Foreseeing from small pieces where a 2-RDM bound needs help: 10 electrons in 8 orbitals of dimethyl peroxide with its O3–C4 bond stretched to 1.85 Å

Dimethyl peroxide (C₂H₆O₂, SMILES COOC, with its heavy atoms numbered from the left), with its O3–C4 bond stretched from 1.40 to 1.85 Å. Bond lengths in Å: O2–O3 1.42; C4–H10 1.10. We keep 10 electrons in 8 localized RHF/6-31G orbitals, and freeze the other 24. Filled in the mean field: 1 = σ(O3–C4), 2 = σ(O2–O3), 3 = σ(C4–H10), 4 = p(O2), 5 = p(O3). Empty: 6 = σ*(O2–O3), 7 = σ*(O3–C4), 8 = σ*(C4–H10).

H = Σ h_pq E_pq + ½ Σ (pq|rs)(E_pq E_rs − δ_qr E_ps), where E_pq = a_p†a_q + b_p†b_q, and a and b annihilate up and down electrons. Our bounds are for this finite model, defined by these rounded integrals, with h_pq = h_qp, (pq|rs) = (qp|rs) = (rs|pq) and all others zero. Repulsion integrals under 15 were replaced by their mean field. All energies are in millihartree.
h11 = −4635, h22 = −5073, h33 = −3352, h44 = −4027, h55 = −4661, h66 = −4419, h77 = −3708, h88 = −2447, h12 = −281, h13 = −76, h14 = 98, h15 = −4, h16 = 64, h17 = −667, h18 = −13, h23 = −4, h24 = −8, h25 = 1, h26 = 295, h27 = 85, h34 = 4, h35 = 21, h37 = 136, h38 = −230, h45 = −34, h47 = −9, h58 = −58, h67 = 29, h68 = 11, h78 = 147
(11|11) = 659, (11|22) = 473, (11|33) = 332, (11|44) = 298, (11|55) = 598, (11|66) = 490, (11|77) = 549, (11|88) = 326, (22|22) = 713, (22|33) = 215, (22|44) = 566, (22|55) = 557, (22|66) = 692, (22|77) = 376, (22|88) = 212, (33|33) = 691, (33|44) = 187, (33|55) = 236, (33|66) = 212, (33|77) = 425, (33|88) = 635, (44|44) = 780, (44|55) = 329, (44|66) = 572, (44|77) = 257, (44|88) = 183, (55|55) = 790, (55|66) = 583, (55|77) = 464, (55|88) = 234, (66|66) = 716, (66|77) = 389, (66|88) = 210, (77|77) = 569, (77|88) = 418, (88|88) = 633
(12|12) = 26, (15|15) = 42, (16|16) = 23, (17|17) = 172, (24|24) = 31, (25|25) = 28, (26|26) = 226, (27|27) = 16, (37|37) = 29, (38|38) = 159, (46|46) = 26, (56|56) = 27, (57|57) = 18, (67|67) = 15, (78|78) = 24
(11|12) = 21, (11|13) = 19, (11|16) = −17, (11|17) = 116, (11|26) = −140, (11|37) = −29, (11|38) = 63, (11|47) = −17, (11|78) = −20, (22|12) = 43, (22|14) = −15, (22|16) = −24, (22|17) = 134, (22|27) = −27, (22|37) = −17, (22|38) = 22, (22|47) = 17, (22|58) = 16, (22|78) = −16, (33|17) = −101, (33|18) = 25, (33|26) = −21, (33|27) = 26, (33|47) = −20, (44|12) = 24, (44|17) = 51, (44|26) = 185, (44|27) = −25, (44|47) = 49, (44|67) = −15, (55|12) = 24, (55|17) = 195, (55|18) = −18, (55|26) = −183, (55|27) = −19, (55|37) = −21, (55|38) = 30, (55|58) = 26, (55|67) = 21, (55|78) = −19, (66|12) = 35, (66|16) = −18, (66|17) = 151, (66|27) = −29, (66|37) = −17, (66|38) = 22, (66|47) = 20, (66|58) = 18, (66|78) = −16, (77|13) = 15, (77|26) = −97, (77|27) = 19, (77|37) = −18, (77|38) = 100, (77|47) = −25, (88|17) = −98, (88|18) = 22, (88|26) = −22, (88|27) = 25, (88|38) = −20, (88|47) = −20
(12|16) = −22, (12|17) = 21, (12|67) = −15, (13|37) = −17, (15|57) = 24, (16|67) = 15, (17|26) = −71, (17|27) = −21, (17|38) = −36, (24|46) = 26, (25|56) = −26, (26|47) = 24, (26|67) = −19, (37|78) = 22

We want to raise a lower bound on the energy E of the lowest singlet. In a large molecule, trying every condition would be too slow. Can small pieces of it, as in the method of increments, tell us which to add? The variational 2-RDM (two-electron reduced density matrix) lower bound, or bootstrap, is a semidefinite program. Its unknowns are the one- and two-body moments (expectation values), and it minimizes ⟨H⟩ under conditions that the true state meets. The moments that it finds, the minimizer, need not be those of any state. They can be taken real, and averaged over spin rotations. We start with the sum rules ⟨N⟩ = 10, ⟨E_pq N⟩ = 10⟨E_pq⟩ and ⟨S²⟩ = 0, and with ⟨O†O⟩ ≥ 0 for every O that removes two electrons (the P condition), adds two (Q) or moves one (G). At each step we try several further conditions, and keep the cheapest that gains at least two thirds as much as the best.

For orbital 1, say, α1 = a1†a1, β1 = b1†b1, α1′ = 1 − α1, n1 = E11, m1 = 2 − n1, S1 is its spin, and z1, s1 and d1 project on zero, single and double occupation. A configuration lists the number of electrons in each orbital. The upper bound comes from a truncated configuration-interaction (CI) trial state, here multireference CISD (up to two electrons moved from 22222000 or 02222020), at −25043.644. Its main configurations, with their weights rounded down, are 22222000 93.4%, 02222020 2.5%, 20222200 1.7%, 22022002 0.74%, 11222110 0.38%, 12222010 0.19%. We build several such states with the help of full CI, which is affordable here, and pick one with a small error. Full CI also guides the search, by showing how much is left to gain. Numbers are computed in floating point unless they are called proved. Proved bounds are rounded outwards. Unproved energies and gains can be off by 1 in their last digit, as we round them so that they add up. Working uses the printed numbers, an expectation value given without working uses the unrounded moments, and a 0 may be a small number rounded.

We group each empty orbital with the filled one with which it has the largest exchange integral (pq|pq), which gives {1,7}, {2,6}, {3,8}, {4} and {5}. A piece is a few of these groups, with the other orbitals frozen at their mean-field occupations. P, Q and G are exact for two electrons or two holes, so the error starts with pairs of groups. We compare them with the lowest singlet of each such piece that has two to four empty orbitals.
piece | filled orbitals | largest integral that excites both | gap
{1,2,6,7} | σ(O3–C4) and σ(O2–O3) | (17|26) = −71 | 1.450
{1,3,7,8} | σ(O3–C4) and σ(C4–H10) | (17|38) = −36 | 0.752
{2,3,6,8} | σ(O2–O3) and σ(C4–H10) | none | 0.001
If these errors simply added, the whole bound's would be 2.203.

Step 1. P, Q and G give −25049.997, which leaves a gap of 6.353. We show a few of the moments, rounded, in units of 10⁻⁴. We mostly pick ones that differ a lot from the trial state's, or that a test below depends on.
moment | meaning | trial state | minimizer
m1m3 | holes in σ(O3–C4) times holes in σ(C4–H10) | 22 | 216
m1n6 | holes in σ(O3–C4) times electrons in σ*(O2–O3) | 76 | 306
m3n7 | holes in σ(C4–H10) times electrons in σ*(O3–C4) | 35 | 291
m3n8 | holes in σ(C4–H10) times electrons in σ*(C4–H10) | 321 | 381
n6n7 | electrons in σ*(O2–O3) times electrons in σ*(O3–C4) | 80 | 372
E62² | a pair from σ(O2–O3) to σ*(O2–O3) | −2655 | −2756
E71² | a pair from σ(O3–C4) to σ*(O3–C4) | −3194 | −3332
Against the trial state, the minimizer changes the terms of H that move no electrons by +10.95. Among the others, it saves most on moving a pair from σ(O3–C4) to σ*(O3–C4) (−2.37), then a pair from σ(O2–O3) to σ*(O2–O3) (−2.29), then two electrons from σ(O3–C4) and σ(O2–O3) to σ*(O2–O3) and σ*(O3–C4) (−2.04).
With K = n6 + n7 + n8 electrons excited, ⟨K(K − 1)⟩/⟨K⟩ would be 1 for double excitations alone. It is 1.03 in the trial state and 1.64 in the minimizer, whose excitations come in larger bunches.

To find the numbered tests, we scan thousands of simple inequalities at the minimizer, and pick a few that it breaks, favouring short ones with a large estimated gain.

Erdahl's T2 condition is ⟨O†O + OO†⟩ ≥ 0 for any sum O of products of a creator followed by two annihilators. The three-body terms cancel.
(1) This tests the spins and occupations of σ(O3–C4), σ(C4–H10) and σ*(C4–H10) with the T2 operators u = E13a8, v = E18a3 and w = E31a8, writing (u,v) for ⟨u†v + vu†⟩.
(u,u) = ⟨m3 − ½ m1m3 + ½ m1n8 − ½ m3n8 − 2 S1·S3⟩ = 213 − ½(216) + ½(59) − ½(381) − 2(0) = −56, which is already impossible
(v,v) = ⟨m3 − ½ m1m3 + ½ m1n8 − ½ m3n8 − 2 S1·S8⟩ = 213 − ½(216) + ½(59) − ½(381) − 2(−2) = −52, which is already impossible
(w,w) = ⟨m1 − ½ m1m3 − ½ m1n8 + ½ m3n8 − 2 S1·S3⟩ = 716 − ½(216) − ½(59) + ½(381) − 2(0) = 769
(u,v) = ⟨−½ m3 + ¼ m1m3 − ¼ m1n8 + ¼ m3n8 + S1·S3 + S1·S8 − S3·S8⟩ = −½(213) + ¼(216) − ¼(59) + ¼(381) + 0 + (−2) − (−7) = 33
(u,w) = ⟨E31²⟩ = 113
(v,w) = ⟨−½ E31²⟩ = −½(113) = −56.5
For O = 6u − 2v − w, (O,O) = 36(−56) + 4(−52) + 769 − 24(33) − 12(113) + 4(−56.5) = −3829, which is impossible. The trial state gives 653.

(2) An odd number of electrons in σ(C4–H10), σ*(O3–C4) and σ*(C4–H10) leaves a net spin. With Y = m3 − n7 − n8 + 1 and T = S3 + S7 + S8, Y + 2Tz is odd, so its square is at least 1, and averaging over rotations gives 3Y² + 4T² ≥ 3.
⟨Y²⟩ = ⟨1 + 3 m3 − n7 − n8 + 2 z3 + 2 d7 + 2 d8 − 2 m3n7 − 2 m3n8 + 2 n7n8⟩ = 10000 + 3(213) − 819 − 198 + 2(102) + 2(352) + 2(89) − 2(291) − 2(381) + 2(110) = 9584
⟨T²⟩ = ⟨¾ s3 + ¾ s7 + ¾ s8 + 2 S3·S7 + 2 S3·S8 + 2 S7·S8⟩ = ¾(10) + ¾(116) + ¾(20) + 2(0) + 2(−7) + 2(−6) = 83.5
⟨3Y² + 4T² − 3⟩ = 3(9584) + 4(83.5) − 30000 = −914, which is impossible. The trial state gives 0.3.

T1 is like T2, but for products of three annihilators. Braces limit O to some orbitals. Doublet or quartet limits O to that spin. We can ask that a few orbitals have a positive reduced density matrix, with only the electron numbers and spins that the other orbitals can complete. Its higher moments are new unknowns, shared with any other condition on those orbitals.
A condition's cost is its number of Lagrange multipliers: one for an equation or inequality, and r(r + 1)/2 for each spin block with r rows, which makes 6304 for P, Q and G. Its gain is the rise in the bound when we add it and solve again. Its gain in its piece is defined in the same way, for the piece made of its own orbitals, with the conditions kept so far that lie there.
condition | cost | gain in its piece | gain
T1 on {1,2,6,7} | 220 | 1.187 | 0.485
T1 on {1,3,7,8} | 220 | 0.717 | 1.454
T1 on {2,3,6,8} | 220 | 0.000 | 0.005
quartet T2 on {1,2,6,7} | 300 | 1.187 | 1.172
quartet T2 on {2,3,6,8} | 300 | 0.000 | 0.035
density matrix of {1,3,7,8} | 902 | 0.752 | 1.733
We keep T1 on {1,3,7,8}, and the gap falls to 4.899.

Step 2.
moment | meaning | trial state | minimizer
m1n6 | holes in σ(O3–C4) times electrons in σ*(O2–O3) | 76 | 241
m3n8 | holes in σ(C4–H10) times electrons in σ*(C4–H10) | 321 | 360
n6n8 | electrons in σ*(O2–O3) times electrons in σ*(C4–H10) | 0 | 157
E62² | a pair from σ(O2–O3) to σ*(O2–O3) | −2655 | −2751
E61E72 | electrons from σ(O3–C4) to σ*(O2–O3) and from σ(O2–O3) to σ*(O3–C4) | −505 | −290
⟨K(K − 1)⟩/⟨K⟩ is 1.53, against 1.03 in the trial state.

The negative eigenvalues of the whole T1 matrix, over spin orbitals, add up to −944 in those units, with most weight on products of the orbitals 167 (13%), 238 (9%), 378 (6%) and 126 (6%). Those of T2 add up to −5732, led by 2†17 (3%), 7†26 (3%), 1†17 (2%) and 6†38 (2%).

(3) This tests the spins and occupations of σ(C4–H10), σ*(O2–O3) and σ*(C4–H10) with the T2 operators u = b6†a3b8 and v = b6†b3a8.
(u,u) = ⟨α3β6′β8 + α3′β6β8′⟩ = ⟨½ n8 + ¼ m3n6 − ¼ m3n8 − ¼ n6n8 + ⅓ S3·S6 − ⅓ S3·S8 − ⅓ S6·S8⟩ = ½(194) + ¼(97) − ¼(360) − ¼(157) + ⅓(1) − ⅓(−11) − ⅓(−1) ≈ −3.7, which is already impossible
(v,v) = ⟨β3β6′α8 + β3′β6α8′⟩ = ⟨½ n8 + ¼ m3n6 − ¼ m3n8 − ¼ n6n8 − ⅓ S3·S6 − ⅓ S3·S8 + ⅓ S6·S8⟩ = ½(194) + ¼(97) − ¼(360) − ¼(157) − ⅓(1) − ⅓(−11) + ⅓(−1) = −5, which is already impossible
(u,v) = ⟨−a3†b8†b3a8⟩ = ⟨⅔ S3·S8⟩ = ⅔(−11) ≈ −7.3
For O = u + v, (O,O) = −3.7 + (−5) + 2(−7.3) = −23.3, which is impossible. The trial state gives 2.

T2′ extends T2 by letting each of its two squares add its own single annihilators, on any of the same orbitals, to O.
condition | cost | gain in its piece | gain
T1 on {1,2,6,7} | 220 | 1.187 | 0.255
quartet T2 on {1,3,7,8} | 300 | 0.000 | 0.080
T1 on {1,2,4,6,7} | 875 | 1.396 | 0.421
density matrix of {1,2,6,7} | 902 | 1.450 | 1.112
density matrix of {1,3,7,8} | 902 | 0.035 | 0.279
density matrix of {2,3,6,8} | 902 | 0.001 | 0.087
quartet T2 on {1,2,4,6,7} | 1275 | 1.426 | 1.070
T2′ on {1,3,7,8} | 2928 | 0.035 | 0.188
T2′ on {2,3,6,8} | 2928 | 0.001 | 0.043
The last addition has cut the gain of the density matrix of {1,3,7,8} from 1.733 to 0.279. We keep the density matrix of {1,2,6,7}, and the gap falls to 3.787.

Step 3.
moment | meaning | trial state | minimizer
m4 | holes in p(O2) | 39 | 83
m4m5 | holes in p(O2) times holes in p(O3) | 0 | 29
n6n8 | electrons in σ*(O2–O3) times electrons in σ*(C4–H10) | 0 | 114
E54² | a pair from p(O2) to p(O3) | 9 | 20
E71E62 | electrons from σ(O3–C4) to σ*(O3–C4) and from σ(O2–O3) to σ*(O2–O3) | 1224 | 1368
⟨K(K − 1)⟩/⟨K⟩ is 1.35, against 1.03 in the trial state.

(4) An orbital that is empty or doubly occupied acts as a spin ½ (Anderson's pseudospin), which adding a pair flips. W = ¼[(n4 − 1)(n5 − 1) + (E45² + E54²)] is a product of the pseudospins of p(O2) and p(O3). It is ¼ or −¾ if neither is singly occupied, and otherwise 0. So W ≤ ¼(1 − s4).
⟨¼(1 − s4) − W⟩ = ⟨¼ m5 + ½ z4 − ¼ m4m5 − ½ E54²⟩ = ¼(35) + ½(12) − ¼(29) − ½(20) = −2.5, which is impossible. The trial state gives 0.6.

From here on, if no candidate gains much, we also try T2′ on one or two pieces of three groups, which we pick by an estimate on the whole molecule.
condition | cost | gain in its piece | gain
T1 on {1,2,4,6,7} | 875 | 0.176 | 0.007
T1 on {2,3,4,6,8} | 875 | 0.000 | 0.035
density matrix of {2,3,6,8} | 902 | 0.001 | 0.120
quartet T2 on {1,2,4,6,7} | 1275 | 0.175 | 0.153
T2′ on {1,2,4,6,7} | 10455 | 0.385 | 0.518
T2′ on {1,3,4,7,8} | 10455 | 0.065 | 0.468
We keep T2′ on {1,2,4,6,7}, and the gap falls to 3.269.

Step 4.
moment | meaning | trial state | minimizer
m3n8 | holes in σ(C4–H10) times electrons in σ*(C4–H10) | 321 | 360
n6n8 | electrons in σ*(O2–O3) times electrons in σ*(C4–H10) | 0 | 104
n7n8 | electrons in σ*(O3–C4) times electrons in σ*(C4–H10) | 23 | 105
E83² | a pair from σ(C4–H10) to σ*(C4–H10) | −1720 | −1824
E71E62 | electrons from σ(O3–C4) to σ*(O3–C4) and from σ(O2–O3) to σ*(O2–O3) | 1224 | 1322
Against the trial state, the minimizer changes the terms of H that move no electrons by +8.69. Among the others, it saves most on moving a pair from σ(C4–H10) to σ*(C4–H10) (−1.66), then two electrons from σ(O3–C4) and σ(O2–O3) to σ*(O2–O3) and σ*(O3–C4) (−1.39), then a pair from σ(O2–O3) to σ*(O2–O3) (−1.18).
⟨K(K − 1)⟩/⟨K⟩ is 1.32, against 1.03 in the trial state.

The negative eigenvalues of T1 add up to −568, led by 378 (9%), 238 (7%), 348 (6%) and 358 (5%). Those of T2 add up to −3182, led by 6†38 (3%), 7†38 (3%), 1†38 (2%) and 3†58 (2%).

(5) This tests the amplitude for moving an electron from σ*(O3–C4) to σ*(C4–H10) with the T2 operators u = a6†a3a8 and v = a6†a3a7.
(u,u) = ⟨α3α6′α8 + α3′α6α8′⟩ = ⟨½ n8 + ¼ m3n6 − ¼ m3n8 − ¼ n6n8 − ⅓ S3·S6 + ⅓ S3·S8 − ⅓ S6·S8⟩ = ½(195) + ¼(68) − ¼(360) − ¼(104) − ⅓(−2) + ⅓(−11) − ⅓(2) ≈ −5.2, which is already impossible
(v,v) = ⟨α3α6′α7 + α3′α6α7′⟩ = ⟨½ n7 + ¼ m3n6 − ¼ m3n7 − ¼ n6n7 − ⅓ S3·S6 + ⅓ S3·S7 − ⅓ S6·S7⟩ = ½(767) + ¼(68) − ¼(120) − ¼(131) − ⅓(−2) + ⅓(0) − ⅓(−7) ≈ 341
(u,v) = ⟨a8†a7 − a8†a7α3′ − a8†a7α6⟩ = ⟨½ E87 − ⅙ E87m3 − ⅙ E87n6 − ⅙ E83E37 + ⅙ E67E86⟩ = ½(−58) − ⅙(−9) − ⅙(28) − ⅙(−2) + ⅙(−36) ≈ −38
For O = 13u + v, (O,O) = 169(−5.2) + 341 + 26(−38) ≈ −1526, which is impossible. The trial state gives 81.

condition | cost | gain in its piece | gain
T1 on {1,2,6,7} | 220 | 0.000 | 0.000
quartet T2 on {2,3,6,8} | 300 | 0.000 | 0.060
T1 on {2,3,5,6,8} | 875 | 0.001 | 0.025
quartet T2 on {1,2,4,6,7} | 1275 | 0.000 | 0.000
quartet T2 on {1,3,5,7,8} | 1275 | 0.079 | 0.165
T2′ on {1,3,7,8} | 2928 | 0.035 | 0.234
T2′ on {1,3,4,7,8} | 10455 | 0.065 | 0.405
We keep T2′ on {1,3,4,7,8}, and the gap falls to 2.864.

Step 5.
moment | meaning | trial state | minimizer
m3n6 | holes in σ(C4–H10) times electrons in σ*(O2–O3) | 0 | 69
m3n8 | holes in σ(C4–H10) times electrons in σ*(C4–H10) | 321 | 355
n6n8 | electrons in σ*(O2–O3) times electrons in σ*(C4–H10) | 0 | 98
E83² | a pair from σ(C4–H10) to σ*(C4–H10) | −1720 | −1823
E71E62 | electrons from σ(O3–C4) to σ*(O3–C4) and from σ(O2–O3) to σ*(O2–O3) | 1224 | 1316
⟨K(K − 1)⟩/⟨K⟩ is 1.22, against 1.03 in the trial state.

(6) An odd number of electrons in σ(C4–H10), σ*(O2–O3) and σ*(C4–H10) leaves a net spin. With Y = m3 + n6 − n8 − 1 and T = S3 + S6 + S8, Y + 2Tz is odd, so 3Y² + 4T² ≥ 3.
⟨Y²⟩ = ⟨1 − m3 − n6 + 3 n8 + 2 z3 + 2 d6 + 2 d8 + 2 m3n6 − 2 m3n8 − 2 n6n8⟩ = 10000 − 198 − 486 + 3(191) + 2(88) + 2(211) + 2(85) + 2(69) − 2(355) − 2(98) = 9889
⟨T²⟩ = ⟨¾ s3 + ¾ s6 + ¾ s8 + 2 S3·S6 + 2 S3·S8 + 2 S6·S8⟩ = ¾(21) + ¾(65) + ¾(22) + 2(−6) + 2(−12) + 2(5) = 55
⟨3Y² + 4T² − 3⟩ = 3(9889) + 4(55) − 30000 = −113, which is impossible. The trial state gives 24.

condition | cost | gain in its piece | gain
quartet T2 on {1,3,4,7,8} | 1275 | 0.000 | 0.000
quartet T2 on {2,3,5,6,8} | 1275 | 0.001 | 0.072
T2′ on {1,3,7,8} | 2928 | 0.035 | 0.000
T2′ on {2,3,6,8} | 2928 | 0.001 | 0.065
quartet T2 on {1,2,3,6,7,8} | 4095 | 0.117 | 0.144
T2′ on {1,2,5,6,7} | 10455 | 0.028 | 0.077
T2′ on {1,3,5,7,8} | 10455 | 0.123 | 0.108
T2′ on {1,2,3,6,7,8} | 30201 | 0.703 | 0.591
We keep T2′ on {1,2,3,6,7,8}, and the gap falls to 2.273.

At three of the five steps, a condition with the largest gain in its piece also gained most in the whole. These five additions cost 52233. Leaving out each addition in turn would lose 0.031, 0.015, 0.383, 0.036 and 0.591. For comparison, P, Q and G would leave 3.202 with all of T1 at a cost of 15792, or 1.354 with all of T2′ at a cost of 164856.

For the conditions that we kept, the Lagrange multipliers write H as a constant plus terms with nonnegative expectation values (a sum-of-squares certificate, too long to print). Rounding them and the trial state, checking in exact arithmetic and rounding the result outwards proves −25045.918 ≤ E ≤ −25043.644.
Evaluating the certificate in the trial state shows where the remaining gap is, rounded so as to add up: 0.134 in P, 0.241 in Q, 0.503 in G, 0.002 in T1 on {1,3,7,8}, 0.063 in the density matrix of {1,2,6,7}, 0.620 in T2′ on {1,2,4,6,7}, 0.117 in T2′ on {1,3,4,7,8} and 0.593 in T2′ on {1,2,3,6,7,8}. Full CI gives −25044.850, so 1.206 of the gap is the trial state's own error.